A three-state model of the dipole moment μ_z of SeH, bounded by hand

SeH has a bond of 1.47 Å, with z pointing from Se to H. Take the Coulomb Hamiltonian Ĥ of 7 electrons (28 more are frozen) in 7 orbitals: 7σ² 8σ² 4π³ of Hartree–Fock (ROHF) in cc-pVTZ, and the 3 virtual combinations with the largest summed exchange integrals with them. A is the dipole moment μ_z, Σqz over all charges q, about the centre of nuclear charge (in D).

Keep only the ROHF determinant Φ and the normalized parts 8σ² → 9σ² of ĤΦ and 8σ → 9σ of AΦ. In that order, rounding defines a finite model. With rows separated by semicolons, the energy above Φ's, in 0.01 Eh, is
H = [0, 13, 0; 13, 159, −6; 0, −6, 89],
and A = 0.659 + 0.1B, with
B = [0, 0, 44; 0, −14, 44; 44, 44, −7].
Enclose ⟨B⟩ in the lowest eigenvector ψ of H, whose eigenvalue is E₀. Bounds are rounded outwards.

The bounds on s² and 2sΔ, and the second proof's energy U, are rounded up before they are used. Widths and the percentage come from the printed numbers.

Without its first row and column, H has Gershgorin discs that start at 159 − 6 = 153 and 89 − 6 = 83. By interlacing, its second eigenvalue is at least β = 83. The discs of B give −95 ≤ B ≤ 81. A trial vector with mean energy U and variance σ² is within an angle of ψ whose sine s obeys s² ≤ σ²/(σ² + (β − U)²). If B has mean b and variance Δ² in it, splitting ψ along and across it gives b − 2sΔ − s²(b + 95) ≤ ⟨B⟩ ≤ b + 2sΔ + s²(81 − b).

Φ itself has U = b = 0, σ² = 13² = 169 and Δ² = 44² = 1936. So s² ≤ 169/(169 + 83²) ≈ 0.0240, 2sΔ ≤ 13.7, and ⟨B⟩ lies in [−16, 16].

First-order perturbation theory gives (1, −13/159, 0/89), and 20 times that rounds to v = (20, −2, 0). Then v·v = 404, Hv = (−26, −58, 12) and Bv = (0, 28, 792), so U = −404/404 ≈ −1.00000, σ² = 4184/404 − U² ≈ 9.3564, b = −56/404 ≈ −0.139 and Δ² = 628048/404 − b² ≈ 1555. So s² ≤ 9.3564/(9.3564 + 84²) ≈ 0.00133, 2sΔ ≤ 2.88, and ⟨B⟩ lies in [−3.2, 2.9].

Correcting each entry but the first by its residual over H_ii − U gives (20, −2 + 60/160, −12/90), and 5 times that rounds to v = (100, −8, −1). Then v·v = 10065, Hv = (−104, 34, −41) and Bv = (−44, 68, 4055), so U = −10631/10065 ≈ −1.056234, σ² = 13653/10065 − U² ≈ 0.24085, b = −8999/10065 ≈ −0.894 and Δ² = 16449585/10065 − b² ≈ 1634. So s² ≤ 0.24085/(0.24085 + 84.056²) ≈ 3.41×10⁻⁵, 2sΔ ≤ 0.473, and ⟨B⟩ lies in [−1.38, −0.41].

Correcting each entry but the first by its residual over H_ii − U gives (100, −8 − 25.6/160.1, −1 + 42.1/90.1), and 5 times that rounds to v = (500, −41, −3). Then v·v = 251690, Hv = (−533, −1, −21) and Bv = (−132, 442, 20217), so U = −266396/251690 ≈ −1.0584290, σ² = 284531/251690 − U² ≈ 0.010210, b = −144773/251690 ≈ −0.575 and Δ² = 408939877/251690 − b² ≈ 1624. So s² ≤ 0.010210/(0.010210 + 84.058²) ≈ 1.45×10⁻⁶, 2sΔ ≤ 0.0971, and ⟨B⟩ lies in [−0.68, −0.47].

A second proof needs no gap. If H + λB − L is positive, its mean in ψ gives λ⟨B⟩ ≥ L − E₀ ≥ L − U, with U = −1.05842 from the last v. Each L is just under the lowest eigenvalue of H + λB, found numerically, at the best of 12 round λ of each sign. For λ = 0.002 and L = −1.05964 that matrix is [1.05964, 13, 0.088; 13, 160.03164, −5.912; 0.088, −5.912, 90.04564]. Eliminating from the last row up, exactly but shown rounded, leaves [1.059554, 13.005778; 13.005778, 159.643484], and finally 1.059554 − 13.005778²/159.643484 ≈ 4×10⁻⁶. All pivots are positive, so ⟨B⟩ ≥ (−1.05964 + 1.05842)/0.002 = −0.61.

For λ = −0.002 and L = −1.05753 that matrix is [1.05753, 13, −0.088; 13, 160.08553, −6.088; −0.088, −6.088, 90.07153]. Eliminating from the last row up, exactly but shown rounded, leaves [1.057444, 12.994052; 12.994052, 159.674038], and finally 1.057444 − 12.994052²/159.674038 ≈ 6×10⁻⁶. All pivots are positive, so ⟨B⟩ ≤ (−1.05753 + 1.05842)/(−0.002) = −0.445.

The second proof's interval is 1.3 times narrower than the first proof's best. Together they put ⟨B⟩ in [−0.61, −0.47], and this model's ⟨A⟩ in [0.598, 0.612] D. Diagonalization (uncertified) gives E₀ = −1.05851, a second eigenvalue of 88.5 against β = 83, and ⟨B⟩ = −0.528, of whose size the width is 27%. With all ²B₂ states of these orbitals, ⟨A⟩ would be 0.64; the bounds cover neither the truncation nor the rounding.